Density-matrix bounds for PO as its bond stretches, (11e, 8o)

The bond length is set to r = 1.3, 1.49, 1.8, 2.2, 2.5, 3 and 3.7 Å. At each point H is the Coulomb Hamiltonian of 11 electrons in the 8 natural orbitals of a ²B₂ CASSCF/cc-pVDZ solution, with 6 inner orbitals (4 a₁, 1 b₁, 1 b₂) kept full. This finite model is defined by its integrals in double precision, and its lower bounds say nothing about the continuum.

Orbitals at 1.49 Å (C2v labels; main atomic weights):
1 (a₁): mainly s (σ); O 2s 81%, P 3s 12%
2 (a₁): σ on P; P 3s 72%, P 3p 11%
3 (b₂): π; O 2p 74%, P 3p 25%
4 (a₁): σ; O 2p 69%, P 3p 26%
5 (b₁): π; O 2p 70%, P 3p 29%
6 (b₂): π*; P 3p 75%, O 2p 24%
7 (b₁): π*; P 3p 65%, O 2p 29%
8 (a₁): σ*; P 3p 49%, O 2p 17%, non-valence 14%

E(r) is H's lowest doublet eigenvalue, in millihartree (mEh) from −415.553 hartree. The correlation energy will mean its depth below Φ, the high-spin determinant of these orbitals with most weight in that state. How do the lower bounds hold up along this path, and what do they prove about its shape?

Energy bounds are rounded outwards (lower ones down, upper ones up). The gaps and percentages that follow come from the printed numbers.

⟨H⟩ is linear in the one- and two-electron density matrices (the moments), so its minimum under conditions that every state obeys is a lower bound, here certified in interval arithmetic. The minimizing moments are called the optimum. With annihilators a, occupations n = a†a and their total N, ⟨B†B⟩ ≥ 0 for any linear combination B of monomials aa (D), a†a† (Q) or a†a (G). For aaa (T1) or a†aa (T2), the three-electron terms cancel in ⟨B†B + BB†⟩ ≥ 0. With S_z = S = 1/2, the sum rules are ⟨X(N↑ − 6)⟩ = ⟨X(N↓ − 5)⟩ = ⟨XS₊⟩ = 0 for X = 1 or a†a.

Full CI gives the trial state Ψ (²B₂), which is numerically exact, so the gaps below are the lower bounds' own slack.
r | natural occupations | weight of Φ | correlation energy | E ≤
1.3 Å | 2.00 2.00 1.99 1.98 1.96 1.01 0.05 0.02 | 0.96 | 74.5 | −24.050
1.49 Å | 2.00 1.99 1.98 1.97 1.93 1.02 0.08 0.03 | 0.94 | 100 | −100.147
1.8 Å | 2.00 1.99 1.95 1.94 1.83 1.04 0.17 0.07 | 0.86 | 152 | −61.969
2.2 Å | 2.00 1.99 1.96 1.81 1.50 1.04 0.50 0.19 | 0.62 | 222 | 16.79
2.5 Å | 2.00 2.00 1.99 1.59 1.22 1.01 0.78 0.42 | 0.38 | 292 | 43.323
3 Å | 2.00 2.00 2.00 1.27 1.06 1.00 0.94 0.73 | 0.21 | 404 | 53.853
3.7 Å | 2.00 2.00 2.00 1.09 1.01 1.00 0.99 0.91 | 0.15 | 498 | 55.975
At 2.5 Å, 3 Å and 3.7 Å, Φ is a poor reference. It may lie well above the Hartree–Fock determinant, which would make the relative gaps there look smaller.

Lower bounds, with each gap as a share of the correlation energy:
r | DQ | DQG | DQG+T1 | DQG+T1+T2
1.3 Å | −281 (345%) | −28.29 (5.7%) | −26.98 (3.9%) | −24.229 (0.24%)
1.49 Å | −480 (380%) | −106.52 (6.4%) | −104.93 (4.8%) | −100.572 (0.43%)
1.8 Å | −697 (418%) | −73.62 (7.7%) | −71.68 (6.4%) | −63.338 (0.90%)
2.2 Å | −901 (413%) | 0.44 (7.4%) | 3.41 (6.0%) | 13.57 (1.5%)
2.5 Å | −1016 (363%) | 31.94 (3.9%) | 35.30 (2.7%) | 41.359 (0.67%)
3 Å | −1143 (296%) | 50.57 (0.81%) | 52.555 (0.32%) | 53.669 (0.046%)
3.7 Å | −1253 (263%) | 55.537 (0.088%) | 55.887 (0.018%) | 55.970 (0.0010%)
mean seconds | 0.5 | 0.8 | 1.5 | 11

Next is the DQG optimum, uncertified. An eigenvalue is the least value of a condition's mean square over B with coefficients of norm 1 (– if above −10⁻⁵). At 2.2 Å, 2.5 Å and 3 Å another doublet is so close that the optimum may resemble a mixture of states.
r | DQG gap | largest difference from Ψ's occupations | T1 eigenvalue | T2 eigenvalue | gap closed by T1
1.3 Å | 4.24 | 0.0059 | −0.0018 | −0.0033 | 31%
1.49 Å | 6.373 | 0.012 | −0.0030 | −0.0053 | 25%
1.8 Å | 11.651 | 0.030 | −0.0071 | −0.014 | 17%
2.2 Å | 16.35 | 0.16 | −0.029 | −0.041 | 18%
2.5 Å | 11.383 | 0.25 | −0.034 | −0.054 | 30%
3 Å | 3.283 | 0.067 | −0.041 | −0.087 | 60%
3.7 Å | 0.438 | 0.026 | −0.085 | −0.15 | 80%

At 1.49 Å, Ψ has the leading weights |22222100⟩ 0.937, |22220120⟩ 0.021, |22121210⟩ 0.014 (digits are occupations of that point's natural orbitals, in order). The DQG optimum violates T2, for example on orbitals 4 [σ], 7 [π*] and 8 [σ*]. Take B₁ = a†₇↑a₈↓a₄↑ and B₂ = a†₇↓a₈↓a₄↓ (braces are anticommutators).
rounded mean of | Ψ | DQG
{B₁†, B₁} = n₄↑(1−n₇↑)n₈↓ + (1−n₄↑)n₇↑(1−n₈↓) = n₇↑ − n₄↑n₇↑ + n₄↑n₈↓ − n₇↑n₈↓ | 0.0077 | 0.0064
{B₂†, B₂} = n₄↓(1−n₇↓)n₈↓ + (1−n₄↓)n₇↓(1−n₈↓) | 0.0020 | 0.0000
{B₁†, B₂} = −[n₈↓ + (1−n₈↓)]a†₄↑a†₇↓a₇↑a₄↓ = −a†₄↑a†₇↓a₇↑a₄↓ | −0.0014 | −0.0036
In the last column B₂ has a mean square of about zero, which by Cauchy–Schwarz leaves no room for such a cross term. For B = B₁ + 2B₂, ⟨B†B + BB†⟩ = 0.0064 + 4×0.0000 − 4×0.0036 = −0.0080, against 0.0101 in Ψ. Alone, this 2×2 block gives E ≥ −106.47, closing 0.8% of the gap.

That optimum also violates T1, for example on orbitals 2 [σ on P], 5 [π] and 7 [π*]. Take B₁ = a₅↓a₂↓a₂↑ and B₂ = a₇↓a₇↑a₅↓.
rounded mean of | Ψ | DQG
{B₁†, B₁} = n₂↑n₂↓n₅↓ + (1−n₂↑)(1−n₂↓)(1−n₅↓) = 1 − n₂↑ − n₂↓ − n₅↓ + n₂↑n₂↓ + n₂↑n₅↓ + n₂↓n₅↓ | 0.9620 | 0.9606
{B₂†, B₂} = n₅↓n₇↑n₇↓ + (1−n₅↓)(1−n₇↑)(1−n₇↓) | 0.0028 | 0.0015
{B₁†, B₂} = [n₅↓ + (1−n₅↓)]a†₂↑a†₂↓a₇↓a₇↑ = a†₂↑a†₂↓a₇↓a₇↑ | −0.0401 | −0.0501
In the last column the cross term's size exceeds the Cauchy–Schwarz limit √(0.9606×0.0015) = 0.0380. For B = B₁ + 14B₂, ⟨B†B + BB†⟩ = 0.9606 + 196×0.0015 − 28×0.0501 = −0.1482, against 0.3880 in Ψ. Alone, this 2×2 block gives E ≥ −106.50, closing 0.3% of the gap.

At 2.2 Å, where the DQG gap is largest in mEh, Ψ has the leading weights |22222100⟩ 0.625, |22220120⟩ 0.148, |22221110⟩ 0.076. The DQG optimum violates T1, for example on orbitals 3 [O 2pπ] and 6 [P 3pπ]. For B = a₆↓a₆↑a₃↓, {B†, B} = n₃↓n₆↑n₆↓ + (1−n₃↓)(1−n₆↑)(1−n₆↓) = 1 − n₃↓ − n₆↑ − n₆↓ + n₃↓n₆↑ + n₃↓n₆↓ + n₆↑n₆↓ has the mean 0.004 in Ψ, but −0.020 in that optimum. Alone, this inequality gives E ≥ 0.72, closing 1.7% of the gap.

That optimum also violates T2, for example on orbitals 5 [π], 6 [P 3pπ] and 7 [π*]. For B = a†₆↑a₇↓a₅↓, {B†, B} = n₅↓(1−n₆↑)n₇↓ + (1−n₅↓)n₆↑(1−n₇↓) = n₆↑ − n₅↓n₆↑ + n₅↓n₇↓ − n₆↑n₇↓ has the mean 0.013 in Ψ, but −0.023 in that optimum. Alone, this inequality gives E ≥ 0.63, closing 1.2% of the gap.

At 3.7 Å, Ψ has the leading weights |22211111⟩ 0.164, |22222100⟩ 0.146, |22220120⟩ 0.140. The DQG optimum violates T2, for example on orbitals 4 [σ], 5 [π], 7 [π*] and 8 [σ*]. Take B₁ = a†₅↓a₈↓a₈↑ and B₂ = a†₇↓a₈↑a₄↓.
rounded mean of | Ψ | DQG
{B₁†, B₁} = (1−n₅↓)n₈↑n₈↓ + n₅↓(1−n₈↑)(1−n₈↓) = n₅↓ − n₅↓n₈↑ − n₅↓n₈↓ + n₈↑n₈↓ | 0.331 | 0.409
{B₂†, B₂} = n₄↓(1−n₇↓)n₈↑ + (1−n₄↓)n₇↓(1−n₈↑) | 0.054 | 0.013
{B₁†, B₂} = −[n₈↑ + (1−n₈↑)]a†₇↓a†₈↓a₅↓a₄↓ = −a†₇↓a†₈↓a₅↓a₄↓ | 0.110 | 0.167
In the last column the cross term's size exceeds the Cauchy–Schwarz limit √(0.409×0.013) = 0.073. For B = B₁ − 2B₂, ⟨B†B + BB†⟩ = 0.409 + 4×0.013 − 4×0.167 = −0.207, against 0.107 in Ψ. Alone, this 2×2 block, the better of two tried, gives E ≥ 55.548, closing 2.5% of the gap.

One point's lower bound and another's upper bound enclose E(3.7 Å) − E(1.49 Å), which the trial energies put at 156.122.
conditions | at least | at most | width over that
DQG | 55.537 − (−100.147) = 155.684 | 55.975 − (−106.52) = 162.495 | 4.4%
DQG+T1 | 55.887 − (−100.147) = 156.034 | 55.975 − (−104.93) = 160.905 | 3.1%
DQG+T1+T2 | 55.970 − (−100.147) = 156.117 | 55.975 − (−100.572) = 156.547 | 0.28%
DQG proves that 1.49 Å is the lowest of these points in this orbital space, whereas DQ cannot rule out 1.3 Å, 1.8 Å, 2.2 Å, 2.5 Å, 3 Å or 3.7 Å.